Certified correlations of the spin-(½, 2) XX chain with a field along z

Each cell n ∈ ℤ has spins aₙ and bₙ of lengths ½ and 2 (ħ = 1), and

H = Σₙ [aˣₙbˣₙ + aʸₙbʸₙ + bˣₙaˣₙ₊₁ + bʸₙaʸₙ₊₁ − aᶻₙ − bᶻₙ].

Bound the mean of O = aᶻₙ, averaged over n, in every ground state, and then other correlations.

Bounds are rounded outwards (lower ones down, upper ones up). Widths come from the printed bounds.

The spectrum of O runs from −0.5 to 0.5. A matrix-product state of bond dimension χ = 48 has energy at most U = −3.0694 per cell. A ground state of H is a trial state for H + tΣₙO, so if that operator's energy is at least L(t), then t⟨O⟩ ≥ L(t) − U.

For t = 0.5, that operator is the sum of the translates of

K = 0.65 (aˣ₂bˣ₂ + aʸ₂bʸ₂) + 0.35 (aˣ₃bˣ₃ + aʸ₃bʸ₃) + 0.35 (bˣ₁aˣ₂ + bʸ₁aʸ₂) + 0.65 (bˣ₂aˣ₃ + bʸ₂aʸ₃) − 0.25 aᶻ₂ − 0.25 aᶻ₃ − 0.15 bᶻ₁ − 0.7 bᶻ₂ − 0.15 bᶻ₃.

The lowest sectors of K begin at −3.023 for total Sᶻ = 3, −3.088 for 4 and −3.0931 for 5. So ⟨O⟩ ≥ (−3.094 + 3.0694)/0.5 ≥ −0.050.

For t = −1, take

K = 0.3 (aˣ₁bˣ₁ + aʸ₁bʸ₁) + 0.7 (aˣ₂bˣ₂ + aʸ₂bʸ₂) + bˣ₁aˣ₂ + bʸ₁aʸ₂ − 0.3 aᶻ₁ − 1.7 aᶻ₂ − 0.7 bᶻ₁ − 0.3 bᶻ₂.

The lowest sectors of K begin at −3.153 for total Sᶻ = 2, −3.2995 for 3 and −3.298 for 4. So ⟨O⟩ ≤ (−3.300 + 3.0694)/(−1) ≤ 0.231.

Averaged over translations, any state's density matrix on the consecutive sites a₁, b₁, a₂, b₂, a₃, b₃ (written a₁…b₃) has equal marginals on its first and last four spins. Minimizing the energy over all such matrices, at round values of t picked with hindsight from the optimization below, gives:

t | L(t) | ⟨O⟩
−1 | −3.272 | ≤ 0.203
−0.5 | −3.163 | ≤ 0.188
−0.2 | −3.1252 | ≤ 0.279
0.2 | −3.0952 | ≥ −0.129
0.5 | −3.089 | ≥ −0.040
1 | −3.113 | ≥ −0.044

With t optimized for each side, and shown rounded, the interval closes as follows. Each row rests on separate certificates, which are not printed. Widths are fractions of the operator's spectral range.

best cluster tried of each length, by L(0) | L(0) | best t (lower, upper) | ⟨O⟩ | width | time
b₁a₂b₂ | −3.187 | 1.16, −1.36 | −0.115 to 0.275 | 39% | 0.1 s
a₁…b₂ | −3.159 | 1.06, −1.0 | −0.097 to 0.228 | 33% | 0.2 s
b₁…b₃ | −3.108 | 0.67, −0.635 | −0.035 to 0.206 | 24% | 1 s
a₁…b₃ | −3.108 | 0.675, −0.59 | −0.034 to 0.185 | 22% | 8 s

Without any U, a₁…b₃ allows −0.5 to 0.5; with U = −2.915 (χ = 1), −0.176 to 0.331; with U = −3.055 (χ = 2), −0.054 to 0.207.

The same method bounds other means. The last two columns, from the density matrix that gives L(0) and from the trial state, are uncertified.

operator | spectral range | proved on a₁…b₃ | width | at L(0) | trial state
aˣₙbˣₙ + aʸₙbʸₙ | 2.45 | −0.894 to −0.653 | 9.8% | −0.804 | −0.778
aᶻₙ | 1 | −0.034 to 0.185 | 22% | 0.075 | 0.081
bᶻₙ | 4 | 1.246 to 1.597 | 8.8% | 1.425 | 1.432
(bᶻₙ)² | 4 | 2.026 to 2.858 | 21% | 2.434 | 2.466
aᶻₙbᶻₙ | 2 | −0.180 to 0.195 | 19% | −0.003 | 0.013
aᶻₙaᶻₙ₊₁ | 0.5 | −0.035 to 0.044 | 16% | 0.002 | 0.002
aˣₙaˣₙ₊₁ + aʸₙaʸₙ₊₁ | 1 | 0.166 to 0.274 | 11% | 0.228 | 0.211
bᶻₙbᶻₙ₊₁ | 8 | 1.434 to 2.504 | 13% | 1.946 | 1.984
bˣₙbˣₙ₊₁ + bʸₙbʸₙ₊₁ | 9.38 | 1.371 to 2.496 | 12% | 1.956 | 1.802

The signs of ⟨aᶻₙ⟩, ⟨aᶻₙbᶻₙ⟩ and ⟨aᶻₙaᶻₙ₊₁⟩ stay open.